An electron in a layer with image forces and a magnetic field: Temple and Lehmann bounds

In effective atomic units, H = −½ d²/dz² + 0.25/z + 0.03125(z − 3)² acts in the 1D continuum region 0 < z < 6, with ψ = 0 on both walls. The 1/z term is the repulsion from an image charge. A magnetic field B = 0.25 lies in the plane of the walls, and the momentum along them centres its parabola at z = 3. Enclose E, the lowest level.

Bounds, including intermediate ones, are rounded outwards (lower ones down, upper ones up). Gaps and percentages come from the printed numbers.

If E < ρ ≤ E₂, the second level, then (H − E)(H − ρ) ≥ 0. That gives Temple's E ≥ ⟨H⟩ − variance/(ρ − ⟨H⟩) whenever ⟨H⟩ < ρ. Since 0.25/z + 9/32 − 0.1875z + 0.03125z² ≥ 0.0783, and the second level without it is at least 0.5483, E₂ ≥ 0.6266. Rounding down, take ρ = 0.62.

Put z = 6x and write ψ = f(x). On 0 < x < 1,
  Hf = [−4x f″ + (12 + 81x − 324x² + 324x³)f]/(288x).
The measure is dx, and f needs f(0) = 0 and f(1) = 0. The first three basis functions are
  f₁ = x − x²,  Hf₁ = 5/72 + (23/96)x − (45/32)x² + (9/4)x³ − (9/8)x⁴
  f₂ = x² − x³,  Hf₂ = −1/36 + (1/8)x + (23/96)x² − (45/32)x³ + (9/4)x⁴ − (9/8)x⁵
  f₃ = x³ − x⁴,  Hf₃ = −(1/12)x + (5/24)x² + (23/96)x³ − (45/32)x⁴ + (9/4)x⁵ − (9/8)x⁶
i, j | ⟨fᵢ, fⱼ⟩ | ⟨fᵢ, Hfⱼ⟩ | ⟨Hfᵢ, Hfⱼ⟩
1, 1 | 1/30 | 571/60480 | 20581/5806080
1, 2 | 1/60 | 529/120960 | 4483/3870720
2, 2 | 1/105 | 181/60480 | 2837/1995840
1, 3 | 1/105 | 17/6720 | 7201/7983360
2, 3 | 1/168 | 19/8960 | 334021/255467520
3, 3 | 1/252 | 151/88704 | 783161/553512960

Alone, f₁ has ⟨H⟩ = 571/2016 ≈ 0.2832 and variance 0.02612. Subtracting 0.02612/0.3368 ≈ 0.0776 gives E ≥ 0.2056.
The 2×2 secular equation 193536ε² − 214080ε + 44521 = 0 has roots 0.27767 and 0.82849 (rounded up), so E ≤ 0.27767. Lehmann's vector, which maximizes the Temple bound, is near
  f = f₁ + f₂ = x − x³,
  Hf = 1/24 + (35/96)x − (7/6)x² + (27/32)x³ + (9/8)x⁴ − (9/8)x⁵,
with ⟨H⟩ = 427/1536 ≈ 0.27799 and variance 0.01830. Subtracting 0.01830/0.3420 ≈ 0.05351 gives E ≥ 0.2244.
The 3×3 secular equation ε³ − 2.82355ε² + 2.10357ε − 0.379829 ≈ 0 has roots 0.26754, 0.81590 and 1.7402 (rounded up), so E ≤ 0.26754. Lehmann's vector is near
  f = 2f₁ + 7f₂ − 6f₃ = 2x + 5x² − 13x³ + 6x⁴,
  Hf = −1/18 + (89/48)x − (229/96)x² − (217/32)x³ + (351/16)x⁴ − (171/8)x⁵ + (27/4)x⁶,
with ⟨H⟩ = 10753/39996 ≈ 0.2688519 and variance 0.0019847. Subtracting 0.0019847/0.35115 ≈ 0.0056520 gives E ≥ 0.26319.

More polynomials close the gap, which is given relative to Δ = E₂ − E ≈ 0.482:
functions | Ritz upper | Temple with Ritz's vector | Lehmann lower | gap/Δ | seconds
1 | 0.284 | 0.205 | 0.205 | 0.16 | 0.002
2 | 0.278 | 0.223 | 0.224 | 0.11 | 0.003
3 | 0.2676 | 0.2583 | 0.2633 | 0.0089 | 0.004
4 | 0.2674 | 0.2599 | 0.2639 | 0.0073 | 0.004
6 | 0.267050 | 0.266890 | 0.266983 | 1.4e-4 | 0.008
8 | 0.26704706 | 0.26704478 | 0.26704624 | 1.7e-6 | 0.01
11 | 0.267047035176 | 0.267047035012 | 0.267047035129 | 9.8e-11 | 0.02

The lower bound that each floor gives, with three functions (the last is min Hψ/ψ for a polynomial with one node):
floor | ρ | Lehmann
potential's minimum | 0.6266 | 0.26344
local energy | 0.749 | 0.26474
At ρ = 0.62, raising the lower bound from 0.2633 to 0.267047035129 closes 87% of the 3-function gap.

The lowest level of H + gz is concave in g, with slope ⟨z⟩. Local-energy bounds put it above 0.2702260 at g = 0.001, above 0.2638638 at g = −0.001 and below 0.2670471 at g = 0. The two chords give 3.1789 ≤ ⟨z⟩ ≤ 3.1833.